Partition function of an Ising spin glass on a 3×3 square grid

Spins σ = ±1 on sites a to i have H = −ΣJσσ′ over 12 bonds.
J = 1: ab, bc, cf, de, dg, ef, eh, gh
J = −1: ad, be, fi, hi
Bound ln Z at kT = 2.

Bounds are rounded outwards (lower ones down, upper ones up), and the gaps between them come from the printed numbers.

As a trial state, keep only the tree ab, ad, bc, de, eh, fi, gh, hi. Correlations multiply along it, with t = tanh(1/2) = 0.4621, so the other bonds' J⟨σσ⟩ are: be via ad, t³; cf via badehi, −t⁷; dg via eh, t³; ef via hi, t³. Gibbs–Bogoliubov adds (3t³ − t⁷)/T to 9 ln 2 + 8 ln cosh(1/2), so ln Z ≥ 7.345. Retuning the tree's correlations gives 7.439, with eh moving most, to 0.71.

If a random tree contains each bond with probability ρ, then H is the mean of tree models with couplings J/ρ, and convexity bounds ln Z from above. With the two trees
ad, be, cf, de, dg, eh, fi, hi
ab, ad, bc, de, dg, ef, gh, hi
equally likely, ln Z ≤ 9 ln 2 + 4 ln cosh(1) + 4 ln cosh(1/2) ≤ 8.454. Over all 192 spanning trees, ρ is the effective resistance: 7/12 on be, de, ef, eh; 17/24 on ab, ad, bc, cf, dg, fi, gh, hi. That gives 8.316.

Any n sites can hold Σρ ≤ n − 1, and within that limit the best ρ evens out |J|/ρ. The densest part is the whole graph, with Σ|J| = 12 for eight tree bonds. So ln Z ≤ 9 ln 2 + 8 ln cosh(3/4) ≤ 8.305, whatever the signs.

Splitting Z by the relative signs of some spins merges them into one, which feels the sum of their fields. Each line bounds one branch's ln Z with its own best ρ, after any constant ΣJσσ′/T among the merged spins.
c = e: field d + 2f + h; 8 ln 2 + ln cosh(1) + 4 ln cosh(3/4) + 2 ln cosh(1/2) ≤ 7.2523
c = −e: field 2b − d − h; 8 ln 2 + ln cosh(1) + 4 ln cosh(3/4) + 2 ln cosh(1/2) ≤ 7.2523
c = e = g: field 2d + 2f + 2h; 7 ln 2 + 4 ln cosh(1) + 2 ln cosh(1/2) ≤ 6.8274
c = e = −g: field 2f; 7 ln 2 + ln cosh(1) + 4 ln cosh(1/2) ≤ 5.7663
c = −e = g: field 2b; 7 ln 2 + ln cosh(1) + 4 ln cosh(1/2) ≤ 5.7663
c = −e = −g: field 2b − 2d − 2h; 7 ln 2 + 4 ln cosh(1) + 2 ln cosh(1/2) ≤ 6.8274
c = e = g = a: field b + d + 2f + 2h; 6 ln 2 + 3 ln cosh(1) + 2 ln cosh(1/2) ≤ 5.7005
c = e = g = −a: field −b + 3d + 2f + 2h; 6 ln 2 + ln cosh(3/2) + 3 ln cosh(1) + ln cosh(1/2) ≤ 6.4358
c = e = −g = a: field b − d + 2f; 6 ln 2 + ln cosh(1) + 4 ln cosh(1/2) ≤ 5.0732
c = e = −g = −a: field −b + d + 2f; 6 ln 2 + ln cosh(1) + 4 ln cosh(1/2) ≤ 5.0732
c = −e = g = a: field 3b − d; 6 ln 2 + ln cosh(3/2) + 3 ln cosh(1/2) ≤ 5.3747
c = −e = g = −a: field b + d; 6 ln 2 + 4 ln cosh(1/2) ≤ 4.6394
c = −e = −g = a: field 3b − 3d − 2h; 6 ln 2 + 2 ln cosh(3/2) + ln cosh(1) + 2 ln cosh(1/2) ≤ 6.5438
c = −e = −g = −a: field b − d − 2h; 6 ln 2 + ln cosh(1) + 4 ln cosh(1/2) ≤ 5.0732
The table sums Z over these branches and those of further splits, giving each its own retuned tree for the lower bound. The spins are picked greedily for the upper bound, in an untimed search. Gaps are relative to ln Z − 9 ln 2, which by enumeration is 1.523.
spins merged | ln Z ≥ | ln Z ≤ | gap | time
ce | 7.614 | 7.946 | 22% | 0.08 s
ceg | 7.728 | 7.818 | 5.9% | 0.05 s
cega | 7.745 | 7.790 | 3.0% | 0.06 s
cegai | 7.761 | 7.762 | 0.066% | 0.03 s

Of four rings of 4 bonds, bcfe is frustrated. Enumeration gives the levels −10 (×4), −8 (×8), −6 (×20), −4 (×64), … and ln Z = 7.761. Bethe's choice ρ = 1 gives 7.680, which the bounds already show to be too low. At other temperatures, without branching, ln Z is bounded as follows.
T | tree ≥ | exact | reweighted ≤
8 | 6.30 | 6.33 | 6.38
4 | 6.49 | 6.62 | 6.79
1 | 11.50 | 11.73 | 13.09
1/2 | 21.38 | 21.42 | 24.72